Beyond T2 with three-electron density matrices: methylphosphine (CH₃PH₂) with C–P at 3.2 Å, (6e, 6o)

The model geometry is Cs, with these bond lengths in Å: C–P 1.86; C–H1, C–H3 1.10; C–H2 1.09; P–H4, P–H5 1.42. Angles: H2–C–P 114°, H1–C–P 109°, H4–P–C 97°. Dihedrals: H2–C–P–H4 −47°, H1–C–P–H4 75°, H3–C–P–H4 −169°. From there C–P is set to 3.2 Å, the pieces moving rigidly. H is the Coulomb Hamiltonian of 6 electrons in the 6 natural orbitals of a ¹A′ CASSCF/cc-pVDZ solution, with 10 inner orbitals (8 a′, 2 a″) kept full. This finite model is defined by its integrals in double precision, and its lower bounds say nothing about the continuum.

Orbitals (Cs labels; main atomic weights):
1 (a′): σ(C–H1, C–H3); H1/H3 1s 44%, C 2p 28%
2 (a″): σ(C–H1, C–H3); C 2p 55%, H1/H3 1s 44%
3 (a′): σ(C–P); P 3p 51%, C 2p 42%
4 (a′): σ*(C–P); P 3p 49%, C 2p 43%
5 (a″): σ*(C–H1, C–H3); H1/H3 1s 54%, C 2p 40%
6 (a′): σ*(C–H1, C–H3); H1/H3 1s 53%, C 2s 23%

The determinant Φ with occupations |222000⟩ lies at −381.3492 hartree. E is H's lowest singlet eigenvalue, in millihartree (mEh) from there, and −E will be called the correlation energy. How much of the gap that the two-electron conditions leave do the four three-electron conditions close, and which of them matter?

Energy bounds are rounded outwards (lower ones down, upper ones up). The gaps and percentages that follow come from the printed numbers.

⟨H⟩ is linear in the one- and two-electron density matrices (the moments), so its minimum under conditions that every state obeys is a lower bound, here certified in interval arithmetic. The minimizing moments are called the optimum. With annihilators a, occupations n = a†a and their total N, ⟨B†B⟩ ≥ 0 for any linear combination B of monomials aa (D), a†a† (Q) or a†a (G). For aaa (T1) or a†aa (T2), the three-electron terms cancel in ⟨B†B + BB†⟩ ≥ 0. The moments are spin-invariant, and obey the sum rules ⟨X(N − 6)⟩ = ⟨XS_z⟩ = 0 for X = 1 or a†a.

Full CI (95 ¹A′ functions) gives a state Ψ with the leading weights |222000⟩ 0.777, |220200⟩ 0.201, |112011⟩ 0.0059, |202020⟩ 0.0038, |022002⟩ 0.0028, |211110⟩ 0.0017. Ψ proves E ≤ −119.6976 and is numerically exact, so a lower bound's gap to that is its own slack. With two-electron moments alone:
conditions | E ≥ | gap | gap over −E | seconds
DQG | −125.02 | 5.3224 | 4.4% | 0.09
DQG+T1 | −120.692 | 0.9944 | 0.83% | 0.2
DQG+T1+T2 | −119.8009 | 0.1033 | 0.086% | 0.8

T1 and T2 each ask only that a sum of two squares be positive. With three-electron moments as further unknowns, each square can be held positive alone: ⟨B†B⟩ ≥ 0 for B of type aaa (D3) and a†a†a† (Q3), which add up to T1, and a†aa (E3) and a†a†a (F3), which add up to T2. The sum rules, now also with X = a†a†aa, tie the 20 electron triples to the 15 pairs. The unknowns grow from 204 to 1,579, and the new conditions are matrices of these sizes, by spatial symmetry.
operators | a′ | a″
D3, Q3, spin 1/2 | 36 | 34
D3, Q3, spin 3/2 | 8 | 12
E3, F3, spin 1/2 | 112 | 104
E3, F3, spin 3/2 | 44 | 46

Each line below adds some of them to DQG+T1+T2. An eigenvalue is the least value of a condition's mean square over B with coefficients of norm 1, and the last column has those below −10⁻⁵ of the conditions left out, at the optimum found. That optimum is uncertified. Its three-electron moments do not enter ⟨H⟩ and need not be unique, so one violated inequality can sometimes be mended at no cost, even where the whole condition cannot.
added | E ≥ | gap over −E | share of the DQG+T1+T2 gap closed | seconds | eigenvalues
D3 and Q3 | −119.8003 | 0.086% | 0.6% | 4.5 | E3 −0.0016, F3 −0.0014
E3 | −119.7138 | 0.014% | 84% | 5.2 | Q3 −0.00015, F3 −0.00025
F3 | −119.7155 | 0.015% | 83% | 5.5 | D3 −0.00020, E3 −0.00029
E3 and F3 | −119.6999 | 0.0019% | 98% | 7.2 | –
all four | −119.6997 | 0.0018% | 98% | 12 | –

With D3 and Q3, the optimum violates E3, for example on orbitals 2 [σ(C–H1, C–H3)], 3 [σ(C–P)], 4 [σ*(C–P)] and 5, 6 [σ*(C–H1, C–H3)]. Take B₁ = a†₄↑a₃↑a₂↑, B₂ = a†₃↓a₄↓a₂↑, B₃ = a†₂↓a₅↓a₅↑ and B₄ = a†₂↓a₆↓a₆↑.
rounded mean of | Ψ | optimum
B₁†B₁ = n₂↑n₃↑(1−n₄↑) = n₂↑n₃↑ − n₂↑n₃↑n₄↑ | 0.7833 | 0.7833
B₂†B₂ = n₂↑(1−n₃↓)n₄↓ | 0.2032 | 0.2031
B₃†B₃ = (1−n₂↓)n₅↑n₅↓ | 0.0050 | 0.0050
B₄†B₄ = (1−n₂↓)n₆↑n₆↓ | 0.0016 | 0.0016
B₁†B₂ = n₂↑a†₃↑a†₃↓a₄↓a₄↑ | −0.3982 | −0.3982
B₁†B₃ = a†₂↑a†₃↑a₄↑a†₂↓a₅↓a₅↑ = a†₂↑a†₂↓a†₃↑a₅↓a₅↑a₄↑ | −0.0005 | −0.0017
B₁†B₄ = a†₂↑a†₃↑a₄↑a†₂↓a₆↓a₆↑ = a†₂↑a†₂↓a†₃↑a₆↓a₆↑a₄↑ | 0.0002 | 0.0007
B₂†B₃ = a†₂↑a†₄↓a₃↓a†₂↓a₅↓a₅↑ = a†₂↑a†₂↓a†₄↓a₅↓a₅↑a₃↓ | 0.0003 | −0.0001
B₂†B₄ = a†₂↑a†₄↓a₃↓a†₂↓a₆↓a₆↑ = a†₂↑a†₂↓a†₄↓a₆↓a₆↑a₃↓ | −0.0001 | 0.0005
B₃†B₄ = (1−n₂↓)a†₅↑a†₅↓a₆↓a₆↑ | 0.0027 | 0.0027
For B = B₁ + 2B₂ + B₃ − 2B₄, the last column gives ⟨B†B⟩ = 0.7833 + 4×0.2031 + 0.0050 + 4×0.0016 − 4×0.3982 − 2×0.0017 − 4×0.0007 − 4×0.0001 − 8×0.0005 − 4×0.0027 = −0.0071, against 0.0041 in Ψ. T2 lets this pass, because the optimum's ⟨BB†⟩ is about 4.9, which makes up for it. Imposing this 4×4 block alone gains next to nothing.

With E3, the optimum violates F3, for example on orbitals 1, 2 [σ(C–H1, C–H3)], 3 [σ(C–P)], 4 [σ*(C–P)] and 5 [σ*(C–H1, C–H3)]. Take B₁ = n₁↑a†₅↑, B₂ = a†₄↑a†₄↓a₂↓, B₃ = a†₃↑a†₃↓a₂↓ and B₄ = a†₁↑a†₁↓a₅↓.
rounded mean of | Ψ | optimum
B₁†B₁ = n₁↑(1−n₅↑) = n₁↑ − n₁↑n₅↑ | 0.982342 | 0.982321
B₂†B₂ = n₂↓(1−n₄↑)(1−n₄↓) | 0.782950 | 0.782941
B₃†B₃ = n₂↓(1−n₃↑)(1−n₃↓) | 0.202746 | 0.202726
B₄†B₄ = (1−n₁↑)(1−n₁↓)n₅↓ | 0.000723 | 0.000730
B₁†B₂ = n₁↑a†₄↑a†₄↓a₅↑a₂↓ | 0.000045 | 0.000044
B₁†B₃ = n₁↑a†₃↑a†₃↓a₅↑a₂↓ | −0.000008 | −0.000011
B₁†B₄ = −a†₁↑a₅↑a₁↑a†₁↑a†₁↓a₅↓ = −a†₁↑a†₁↓a₅↓a₅↑ | 0.024954 | 0.024974
B₂†B₃ = n₂↓a†₃↑a†₃↓a₄↓a₄↑ | −0.398212 | −0.398213
B₂†B₄ = a†₂↓a₄↓a₄↑a†₁↑a†₁↓a₅↓ = a†₁↑a†₁↓a†₂↓a₅↓a₄↓a₄↑ | 0.000043 | 0.000002
B₃†B₄ = a†₂↓a₃↓a₃↑a†₁↑a†₁↓a₅↓ = a†₁↑a†₁↓a†₂↓a₅↓a₃↓a₃↑ | −0.000019 | −0.000151
For B = 2B₁ − 26B₂ − 51B₃ − 71B₄, the last column gives ⟨B†B⟩ = 4×0.982321 + 676×0.782941 + 2601×0.202726 + 5041×0.000730 − 104×0.000044 + 204×0.000011 − 284×0.024974 − 2652×0.398213 + 3692×0.000002 − 7242×0.000151 = −0.074326, against 1.063507 in Ψ. T2 lets this pass, because the optimum's ⟨BB†⟩ is about 4954, which makes up for it. Imposing this 4×4 block alone gains next to nothing.

With F3, the optimum violates E3, for example on orbitals 1, 2 [σ(C–H1, C–H3)], 4 [σ*(C–P)] and 5, 6 [σ*(C–H1, C–H3)]. Take B₁ = a†₄↓a₂↑a₁↓, B₂ = a†₄↓a₂↓a₁↑, B₃ = a†₄↓a₆↓a₅↑ and B₄ = a†₄↓a₅↓a₄↑.
rounded mean of | Ψ | optimum
B₁†B₁ = n₁↓n₂↑(1−n₄↓) = n₁↓n₂↑ − n₁↓n₂↑n₄↓ | 0.780472 | 0.780462
B₂†B₂ = n₁↑n₂↓(1−n₄↓) | 0.780329 | 0.780319
B₃†B₃ = (1−n₄↓)n₅↑n₆↓ | 0.003016 | 0.002950
B₄†B₄ = n₄↑(1−n₄↓)n₅↓ | 0.001093 | 0.001091
B₁†B₂ = (1−n₄↓)a†₁↓a†₂↑a₂↓a₁↑ | −0.002816 | −0.002829
B₁†B₃ = (1−n₄↓)a†₁↓a†₂↑a₆↓a₅↑ | −0.038275 | −0.038217
B₁†B₄ = (1−n₄↓)a†₁↓a†₂↑a₅↓a₄↑ | −0.007793 | −0.007817
B₂†B₃ = (1−n₄↓)a†₁↑a†₂↓a₆↓a₅↑ | 0.028098 | 0.028190
B₂†B₄ = (1−n₄↓)a†₁↑a†₂↓a₅↓a₄↑ | 0.010777 | 0.010810
B₃†B₄ = (1−n₄↓)a†₅↑a†₆↓a₅↓a₄↑ | 0.000503 | 0.000467
For B = 4B₁ − 3B₂ + 72B₃ + 24B₄, the last column gives ⟨B†B⟩ = 16×0.780462 + 9×0.780319 + 5184×0.002950 + 576×0.001091 + 24×0.002829 − 576×0.038217 − 192×0.007817 − 432×0.028190 − 144×0.010810 + 3456×0.000467 = −0.135249, against 0.348097 in Ψ. T2 lets this pass, because the optimum's ⟨BB†⟩ is about 1043, which makes up for it. Imposing this 4×4 block alone gains next to nothing.

The optima can be compared with Ψ. In this selection, n with no arrow counts both spins, and S is an orbital's spin.
rounded mean of | Ψ | all four | DQG+T1+T2 | DQG
n₁ | 1.981 | 1.981 | 1.981 | 1.978
n₂ | 1.977 | 1.977 | 1.976 | 1.973
n₃ | 1.586 | 1.586 | 1.587 | 1.584
n₄ | 0.414 | 0.414 | 0.414 | 0.417
n₅ | 0.021 | 0.021 | 0.022 | 0.025
n₆ | 0.020 | 0.020 | 0.020 | 0.022
a†₄↑a†₄↓a₃↓a₃↑ | −0.402 | −0.402 | −0.402 | −0.404
a†₅↑a†₅↓a₂↓a₂↑ | −0.069 | −0.069 | −0.070 | −0.074
a†₆↑a†₆↓a₁↓a₁↑ | −0.060 | −0.060 | −0.060 | −0.074
S₁·S₂ | −0.006 | −0.006 | −0.006 | −0.006
S₅·S₆ | −0.005 | −0.005 | −0.005 | −0.005

So −119.6997 ≤ E ≤ −119.6976. The three-electron conditions divide the gap by about 0.1033/0.0021 = 49, for 15 times the run time.